Weighted clusters for the spin-1/2 ring-exchange model on the J₁–J₂–J₃ triangular lattice, J = (1, 0.6, 1), K = 1

Spins 1/2 sit on the infinite J₁–J₂–J₃ triangular lattice. Its 2D cell has one site (A), and A(1,0) is A shifted by (1,0) cells. Each cell's nine bonds form three symmetry classes:
class 1, J₁ = 1: A–A(1,0), A–A(0,1), A–A(1,−1) (first neighbours, making a connected net)
class 2, J₂ = 0.6: A–A(1,1), A–A(2,−1), A–A(1,−2) (second neighbours, making separate nets)
class 3, J₃ = 1: A–A(2,0), A–A(0,2), A–A(2,−2) (third neighbours, making separate nets)
H = Σ J Sᵢ·Sⱼ + K Σ R counts each bond once, with K = 1 and ħ = 1. Each cell has a term R on the rings A–A(0,1)–A(1,0)–A(1,−1), A–A(0,1)–A(1,1)–A(1,0) and A–A(1,−1)–A(2,−1)–A(1,0). It is the cyclic permutation of the four spins plus its inverse. Bound the ground-state energy per site, e.

Bounds are rounded outwards (lower ones down, upper ones up). Gaps and percentages come from the printed numbers.

Let c₁, c₂, c₃ be the means of ⟨S·S⟩ over each class and r that of ⟨R⟩ over the rings. Then e = 3c₁ + 1.8 c₂ + 3c₃ + 3r. One bond has S·S = −3/4, 1/4 at total spin 0, 1, with levels −0.75, 0.25 in classes 1 and 3; −0.45, 0.15 in class 2. R lies between −2 and 2. Term by term, e ≥ −6 × 0.75 − 3 × 0.45 − 3 × 2 = −11.8500.

Any state bounds e from above. These repeat a unit along the given cell vectors, perhaps with commuting or disjoint gates on top, so that interval arithmetic can evaluate them on the infinite lattice.
optimized unit | repeated by | e ≤
four unentangled spins | (2,−2) (1,1) | −0.5612
one 16-site cluster | (4,−4) (1,3) | −1.8987
one 16-site cluster joined by three 4-site gates | (4,−4) (2,2) | −2.0200

For Anderson's cluster bound, spread one cell's total couplings, 3 for c₁, 1.8 for c₂, 3 for c₃ and 3 for r, over the matching terms in a cluster, to make an operator W. Averaged over its symmetry copies, ⟨W⟩ = e in the ground state, so e ≥ λ for its lowest eigenvalue λ. The weights can be tuned, and other terms added with weights that cancel over equivalent places, since neither changes that average. These are six of 50 clusters tried with tuned weights, each the best trade-off of bound and simplicity in its size range, except V, picked as a weaker contrast:
I, A with six of its 18 neighbours: A, A(1,0), A(−1,0), A(0,1), A(0,−1), A(1,−1), A(−1,1)
II, a 5-site simplex with four of its 30 neighbours: A, A(1,0), A(−1,0), A(0,1), A(0,−1), A(1,−1), A(−1,1), A(1,1), A(−1,−1)
III, a tetrahedron with seven of its 28 neighbours: A, A(1,0), A(−1,0), A(0,−1), A(1,−1), A(−1,1), A(0,1), A(1,−2), A(−1,−1), A(0,−2), A(−2,1)
IV, a 6-site simplex with seven of its 30 neighbours: A, A(1,0), A(−1,0), A(0,−1), A(1,−1), A(1,−2), A(−1,−2), A(−1,−1), A(0,−2), A(−1,1), A(2,−2), A(0,1), A(2,−1)
V, A with twelve of its 18 neighbours: A, A(1,0), A(−1,0), A(0,1), A(0,−1), A(1,−1), A(−1,1), A(1,1), A(−1,−1), A(2,−1), A(−2,1), A(1,−2), A(−1,2)
VI, a tetrahedron with twelve of its 26 neighbours: A, A(1,0), A(0,1), A(1,1), A(2,−1), A(−1,2), A(−1,−1), A(2,2), A(2,0), A(1,−1), A(−1,1), A(0,2), A(−1,0), A(0,−1), A(2,1), A(1,2)

The table has certified lower bounds on e, with the number of free weights in brackets. The gap is from a row's best bound to the best trial state's energy, relative to 2.7700, that state's depth below the infinite-temperature energy 0.75.
cluster | sites | bonds by class | equal weights | tuned weights | added pair terms | added four-site terms | gap | seconds
I | 7 | 12+6+3 | −4.5933 | −4.5893 (1) | none free | none free | 93% | <0.1
II | 9 | 16+8+7 | −4.6081 | −4.0397 (10) | none free | −3.6128 (49) | 58% | 0.4
III | 11 | 21+13+10 | −4.0561 | −3.6785 (52) | −3.6587 (61) | not run | 59% | 2
IV | 13 | 26+16+14 | −3.7293 | −3.3887 (36) | −3.3813 (44) | not run | 49% | 4
V | 13 | 24+18+15 | −3.6972 | −3.5920 (6) | none free | −3.1428 (52) | 41% | 5
VI | 16 | 33+21+20 | −3.5703 | −3.2086 (26) | −3.2022 (35) | not run | 43% | 29
On V, tuned weights close 6.3% of the gap from −3.6972, added pair terms none and added four-site terms 27%.

Number the sites of II from 1 to 9. Each row's terms share its weight evenly.
for | terms | equal weight | mean in a ground state of that W | tuned weight
c₁ | 1–2, 1–3, 1–4, 1–5 | 0.75 | −0.186 | 1.61
c₁ | 1–6, 1–7 | 0.375 | 0.057 | 1.58
c₁ | 2–4, 3–5 | 0.375 | −0.320 | 0.57
c₁ | 2–6, 3–7, 4–7, 5–6 | 0.75 | −0.040 | −0.41
c₁ | 2–8, 3–9, 4–8, 5–9 | 0.75 | 0.016 | −0.35
c₂ | 1–8, 1–9 | 0.45 | −0.101 | 1.41
c₂ | 2–5, 3–4 | 0.45 | 0.107 | 0.66
c₂ | 2–7, 3–6, 4–6, 5–7 | 0.9 | −0.194 | −0.27
c₃ | 2–3, 4–5 | 6/7 | −0.140 | 1.76
c₃ | 6–7 | 3/7 | 0.042 | 0.88
c₃ | 6–8, 6–9, 7–8, 7–9 | 12/7 | −0.275 | 0.36
r | 1–4–2–6, 3–5–6–1, 3–7–1–5, 7–1–2–4 | 1.5 | −1.383 | 0.61
r | 1–4–8–2, 9–3–1–5 | 0.75 | −1.128 | 1.13
r | 3–7–4–1, 5–1–2–6 | 0.75 | −0.915 | 1.26
Equal weights let r be −1.383 on 1–4–2–6 but −0.915 on the equivalent 3–7–4–1. Tuning gives these two terms the weights 0.15 and 0.63, and both means become −1.084 in a mixture of the tuned W's lowest states. For total Sᶻ = 1/2, 3/2, 5/2, 7/2, 9/2, W's lowest levels are −4.0404, −4.0381, −3.3361, −1.7738, 7.9500. With these rounded weights, interval Cholesky factorization proves W ≥ −4.0405, so e ≥ −4.0405. The table's −4.0397 comes from a separate certificate, with the weights tuned to seven decimals.

The best lower bound is the table's entry for V with added four-site terms, whose certificate isn't printed. So −3.1428 ≤ e ≤ −2.0200, which is 1.4588 to 2.5816 below the unentangled state's −0.5612.
uncertified mean | optimum of cluster V | best trial state | difference × coefficient in e
c₁ | −0.1036 | −0.0891 | 0.0435
c₂ | −0.0336 | −0.0315 | 0.0038
c₃ | −0.0919 | −0.0343 | 0.1728
r | −0.8319 | −0.5310 | 0.9027
The last column adds up to 1.1228, which is cluster V's gap.

Retuning cluster IV, without added terms, at other values of K gives these bounds, beside its uncertified means:
K | e ≥ | c₁ | c₂ | c₃ | r
0.25 | −1.3860 | −0.09 | −0.05 | −0.14 | −0.82
0.5 | −2.0332 | −0.10 | −0.05 | −0.10 | −0.89
0.75 | −2.7069 | −0.10 | −0.05 | −0.09 | −0.91
1.25 | −4.0741 | −0.10 | −0.06 | −0.08 | −0.92
1.5 | −4.7614 | −0.10 | −0.06 | −0.08 | −0.92
2 | −6.1392 | −0.10 | −0.06 | −0.07 | −0.92
Used as a trial state at another K, the original ground state has energy e + (3r)(K − 1), which can't be below that row's bound. Since e ≤ −2.0200, K = 2 gives r ≥ (−6.1392 + 2.0200)/3 ≥ −1.374 and K = 0.25 gives r ≤ (−1.3860 + 2.0200)/(−2.25) ≤ −0.281.